Random springs in a harmonic square bilayer: the zero-point energy

Atoms of mass 1 on the infinite square bilayer (one layer directly above the other) have one displacement x each. A site has 4 in-plane bonds and 1 interlayer bond. A bond costs ½K(x_i − x_j)², with K = 2 (in-plane) and 1 (interlayer). Independently, with probability 1/4, each in-plane bond has its stiffness multiplied by 1/9.
Bound the quantum ground-state energy per atom, e, with ħ = 1.

Bounds and ranges, including those in percent, are rounded outwards (lower ends down, upper ends up). Gaps and other percentages come from the printed bounds.

Let ξ = 1 or 1/9 be the factor on an in-plane bond's stiffness, so that ξ_k = ⟨ξᵏ⟩ = 7/9, 61/81, 547/729, 4921/6561. With D the force-constant matrix in mass-weighted coordinates, e = ½ tr √D per atom. This is 1.44980 to 1.44983 if every ξ = 1, and 0.64944 to 0.64947 if every ξ = 1/9. It is jointly concave in the ξ's and, as a trace norm, jointly convex in their square roots. By Jensen's inequality, the uniform crystal with ξ = 7/9 gives e ≤ 1.2999, and that with ξ = 25/36 = ⟨√ξ⟩² gives e ≥ 1.2387. Raising one ξ lowers D^(−1/2), and with it the slope of e in any other, so e is also concave in the probability. Two pure domains thus give e ≥ 3/4 × 1.44980 + 1/4 × 0.64944 ≥ 1.2497.

At most μ₀ = 1 mode per atom can have ω > 0. The moments μ_k = tr Dᵏ per atom are sums over closed walks on the springs. Staying on one has the weight K(1/m_i + 1/m_j), and stepping to another at the same atom ±K/m. Using one in-plane bond j times brings a factor ξ_j:
μ₁ = 1 + 8ξ₁ = 65/9
μ₂ = 2 + 16ξ₁ + 32ξ₂ + 48ξ₁² = 5474/81
μ₃ = 4 + 48ξ₁ + 96ξ₂ + 144ξ₁² + 128ξ₃ + 576ξ₁ξ₂ + 192ξ₁³ = 528164/729
μ₄ = 8 + 128ξ₁ + 320ξ₂ + 640ξ₁² + 512ξ₃ + 2304ξ₁ξ₂ + 768ξ₁³ + 512ξ₄ + 3072ξ₁ξ₃ + 1728ξ₂² + 4992ξ₁²ξ₂ + 512ξ₁⁴ = 55435144/6561

Now 2e sums ω over the modes, and μ_k sums ω²ᵏ. By Hölder's inequality, e ≤ ½√(μ₀μ₁) ≤ 1.3438 and e ≥ ½√(μ₁³/μ₂) ≥ 1.1805. Polynomials that are nonnegative for ω ≥ 0 and have no odd power beyond ω, summed over the modes, do better:
(ω − 2)²(ω − 3)²(ω² + 10ω + 31) = ω⁶ − 32ω⁴ + 583ω² − 1500ω + 1116 ≥ 0, so 3000e ≤ 1116μ₀ + 583μ₁ − 32μ₂ + μ₃, or e ≤ 1.2962.
ω(ω − 3)⁴(ω³ + 12ω² + 52.2ω + 86.4) = ω⁸ − 37.8ω⁶ + 567ω⁴ − 5103ω² + 6998.4ω ≥ 0, so 13996.8e ≥ 5103μ₁ − 567μ₂ + 37.8μ₃ − μ₄, or e ≥ 1.2484.

Such polynomials with n double roots need the moments up to μ_2n, and the best roots are Gauss nodes. The moments are exact, from an expansion in the fluctuations of ξ with the listed number of terms.
n | μ_2n/μ_(2n−1) | terms | e ≥ | e ≤ | gap/upper bound | seconds from n − 1 to n
2 | 11.7 | 132 | 1.257 | 1.293 | 2.8% | 0.002
3 | 12.9 | 1092 | 1.2738 | 1.2860 | 0.95% | 0.004
4 | 13.6 | 8607 | 1.2786 | 1.2843 | 0.44% | 0.02
5 | 14.1 | 66089 | 1.2804 | 1.2836 | 0.25% | 0.2
6 | 14.5 | 499242 | 1.28135 | 1.28327 | 0.15% | 2
7 | 14.7 | 3729358 | 1.28186 | 1.28310 | 0.097% | 32
In all, 1.28186 ≤ e ≤ 1.28310.

The random mixture lies 2.5% to 2.7% above two pure domains. At other probabilities, with n = 6:
probability | μ₁ | μ₂ | e ≥ | e ≤ | excess over domains
0.1 | 373/45 | 85.263 | 1.38390 | 1.38551 | 1.0% to 1.2%
0.5 | 49/9 | 3394/81 | 1.09403 | 1.09673 | 4.2% to 4.5%
0.75 | 11/3 | 566/27 | 0.8829 | 0.8867 | 3.9% to 4.4%
0.9 | 2.6 | 2402/225 | 0.7441 | 0.7481 | 2.0% to 2.6%